Bounds on the spin states of a dimer of corner-sharing t₂g ions with three electrons

The cluster has six orbitals and three electrons, with model parameters in eV:
- ion A: orbitals xz, yz and xy at ε = 0; U = 4, J = 0.8
- ion B: orbitals xz, yz and xy at ε = −2; U = 4, J = 0.8
Each atom has Σ εᵢnᵢ + U Σ nᵢ↑nᵢ↓, plus Kanamori's (U − 5J/2)nᵢnⱼ − 2J Sᵢ·Sⱼ + J(c†ᵢ↑c†ᵢ↓cⱼ↓cⱼ↑ + h.c.) for each pair of its orbitals. The hopping −t Σσ (c†ᵢσ cⱼσ + h.c.) has t = 0.7 for A(xz)–B(xz) and A(yz)–B(yz).

E(S) is this finite model's lowest energy with total spin S, measured from −2.4 eV, the rounded minimum without hopping. Which spin is lowest, and how much of the Hilbert space does a proof need?

Bounds are rounded outwards (lower ones down, upper ones up, after a tiny safety margin that can shift even round values). Unless stated otherwise, differences and percentages come from the printed numbers, and those marked ≤ are rounded up.

Write n(s) for an atom with n electrons and spin s. The atomic multiplets used below are
- A: 0(0) at 0; 1(1/2) at 0; 2(1) at 1.6; 2(0) at 3.2 and 5.6; 3(1/2) at 7.2 and 8.8
- B: 0(0) at 0; 1(1/2) at −2; 2(1) at −2.4; 2(0) at −0.8 and 1.6; 3(3/2) at −1.2; 3(1/2) at 1.2 and 2.8

Sort the states of spin S into classes by the multiplet on each atom. If a state's parts have lengths xₖ, then ⟨H⟩ ≥ Σ fₖxₖ² − 2Σ τₖₗxₖxₗ, where fₖ is class k's atomic energy and τₖₗ, for l < k, is the norm of the hopping between two classes. So this comparison matrix's lowest eigenvalue bounds E(S) from below. H also conserves the parity of the electron count in each of {A(xz), B(xz)}, {A(yz), B(yz)}, A(xy) and B(xy), so each parity sector can have its own matrix, and E(S) is at least the least of their bounds. Numerically a lowest state lies in (odd, even, even, even) for S = 1/2 and (odd, odd, even, odd) for S = 3/2. There the matrix has 10 classes for S = 1/2 and three classes for S = 3/2.

class | A B | f | τ to earlier rows, S = 1/2 | τ to earlier rows, S = 3/2 | x² at the bound, S = 3/2 | true weight
1 | 1(1/2) 2(1) | 0 | – | – | 0.735 | 0.735
2 | 0(0) 3(3/2) | 1.2 | no such state | 0.990 to 1 | 0.175 | 0.175
3 | 1(1/2) 2(0) | 1.6 | – | no such state | – | –
4 | 2(1) 1(1/2) | 2 | 0.350 to 1, 0.926 to 3 | 0.990 to 1 | 0.090 | 0.090
5 | 0(0) 3(1/2) | 3.6 | 0.606 to 1, 0.783 to 3 | no such state | – | –
6 | 2(0) 1(1/2) | 3.6 | 0.926 to 1, 0.700 to 3 | no such state | – | –
7 | 1(1/2) 2(0) | 4 | 0.495 to 4, 0.437 to 6 | no such state | – | –
8 | 0(0) 3(1/2) | 5.2 | 0.606 to 1, 0.535 to 3, 0.572 to 7 | no such state | – | –
9 | 2(0) 1(1/2) | 6 | 0.495 to 1, 0.437 to 3, 0.233 to 7 | no such state | – | –
10 | 3(1/2) 0(0) | 9.6 | 0.606 to 4, 0.783 to 6 | no such state | – | –
11 | 3(1/2) 0(0) | 11.2 | 0.606 to 4, 0.535 to 6, 0.572 to 9 | no such state | – | –

With their entries unrounded, the matrices' lowest eigenvalues are at least −0.6327 and −0.8294. Next, keep all states below a cut in f. Alone they give an upper bound. Keeping their coupling to the rest, whose own block is replaced by floors from its comparison matrix, gives a lower bound. For S = 3/2 the cuts keep 9, 19, 19 and 20 of 20 states. The last row is a verified diagonalization, and the others took 0.1 s in all.

method | E(1/2) | E(3/2)
classes by charge alone | ≥ −1.004 | ≥ −0.841
classes by multiplet | ≥ −0.899 | ≥ −0.841
classes by multiplet and parity | ≥ −0.633 | ≥ −0.830
cut at 1 eV | [−0.633, 0.001] | [−0.830, 0.001]
cut at 3 eV | [−0.552, −0.142] | [−0.830, −0.829]
cut at 6 eV | [−0.542, −0.491] | [−0.830, −0.829]
cut at 10 eV | [−0.542, −0.535] | [−0.830, −0.829]
all states | [−0.5415, −0.5414] | [−0.8294, −0.8293]

For S = 3/2 the multiplet bound in the sector shown is tight to 10⁻⁶ eV before rounding. The ground state is a quartet, and the doublet is 287.8 to 288.0 meV higher. Given its upper bound, the rows down to classes by multiplet and parity already exclude the other spin shown.

With every hopping scaled, the bound by multiplet and parity and a numerical eigenvector give these brackets.

factor | E(1/2) | E(3/2) | width/|E(3/2)|
0.25 | [−0.0394, −0.0322] | [−0.07744, −0.07743] | ≤0.02%
0.5 | [−0.157, −0.131] | [−0.27397, −0.27396] | ≤0.01%
1.5 | [−1.469, −1.202] | [−1.46417, −1.46416] | ≤0.01%
2 | [−2.476, −2.013] | [−2.12769, −2.12768] | ≤0.01%